Lower bounds from smaller clusters, for charges (+2, −1, −1, −1) of masses (1, 1, 1, 1) in a plane

Four point charges move in a continuous plane, with H = Σ pᵢ²/2mᵢ + Σᵢ<ⱼ qᵢqⱼ/rᵢⱼ and ħ = 1. Particles 1 to 4 have charges +2, −1, −1, −1 and masses 1, 1, 1, 1. E is the bottom of the spectrum, at zero total momentum. No exclusion principle is imposed, as if identical particles were bosons or all had different internal states. Labels such as 12 name groups of particles. Bound E by splitting H.

Bounds are rounded outwards (lower ones down, upper ones up). Gaps, and percentages of them, come from the printed numbers.

If H is split into pieces, E is at least the sum of their ground energies. An attraction −g/r with kinetic energy νk²/2, where the momentum k is conjugate to the separation, has the ground energy −2g²/ν. An isolated pair has ν = 1/mᵢ + 1/mⱼ:
attracting pairs | g | ν | energy alone
12, 13, 14 | 2 | 2 | −4

Drop the repulsions (23, 24, 34) and divide each particle's kinetic energy equally among its attractions. Rounded down, the pairs get ν₁₂ = ν₁₃ = ν₁₄ = 4/3, so E ≥ −2[3 × 4/(4/3)] = −18.000. Tuning the shares was found to gain under 1%.

At zero total momentum p₁ can be eliminated, and any combination Σcₙpₙ with cⱼ − cᵢ = 1 (and c₁ = 0) is conjugate to the separation of i and j. A semidefinite program picks
k₁₂ = p₂ + 0.25p₃ + 0.25p₄, ν₁₂ = 1.777
k₁₃ = 0.25p₂ + p₃ + 0.25p₄, ν₁₃ = 1.777
k₁₄ = 0.25p₂ + 0.25p₃ + p₄, ν₁₄ = 1.777
To three decimals, Σνk² is 1.999p₂² + 1.999p₃² + 1.999p₄² + 1.999p₂·p₃ + 1.999p₂·p₄ + 1.999p₃·p₄, and twice the kinetic energy is 2p₂² + 2p₃² + 2p₄² + 2p₂·p₃ + 2p₂·p₄ + 2p₃·p₄. Unrounded, the latter minus the former is positive semidefinite. So E ≥ −2[3 × 4/1.777] ≥ −13.506.

A triple can also keep part of a repulsion. Each takes a positive part of the kinetic form, which fixes its three ν (rounded here, with their shares of the isolated values; the rest of each is spent in triples that lack that pair). Its energy is at least inf (hφ)/φ for its Hamiltonian h and any φ > 0 (Barta). Here log φ is a polynomial of 255 terms in compactified distances, and Bernstein expansions verify the infimum. With optimized shares:
123 (and likewise 124, 134): potential −1/r₁₂ − 1/r₁₃ + 1/r₂₃, with ν₁₂ = 0.9817 (49%), ν₁₃ = 0.9817 (49%), ν₂₃ = 0.6557 (33%). Its pair 12 alone would have −2.037, and the triple is above −2.3381.
So E ≥ −3 × 2.3381 ≥ −7.015.

From above, 200 correlated Gaussians give E ≤ −6.542, in ball arithmetic. Relative to that energy:
pieces | E ≥ | gap | seconds
pairs, equal shares | −18.000 | 175% | –
pairs, mixed momenta | −13.506 | 106% | 0.02
triples | −7.015 | 7.2% | 33
Thus −7.015 ≤ E ≤ −6.542, from the row for triples. Triples close 93% of the gap that pairs leave.

The rest is uncertified. The triples' own trial energies add up to −6.940, so up to about 16% of their gap comes from bounding them, and the rest from the splitting. With the repulsions dropped, the best triples would give about −13.3. In the Gaussian state the repulsion is 4.38 (23, 24, 34), or 63% of the pairs' gap of 6.964.

The relaxations' optimal ⟨1/r⟩, beside the Gaussian state's:
pairs | coupling | pairs' optimum | triples' optimum | Gaussians
12, 13, 14 | −2 | 4.50 | 2.9 | 2.91
23, 24, 34 | +1 | dropped | 1.3 | 1.46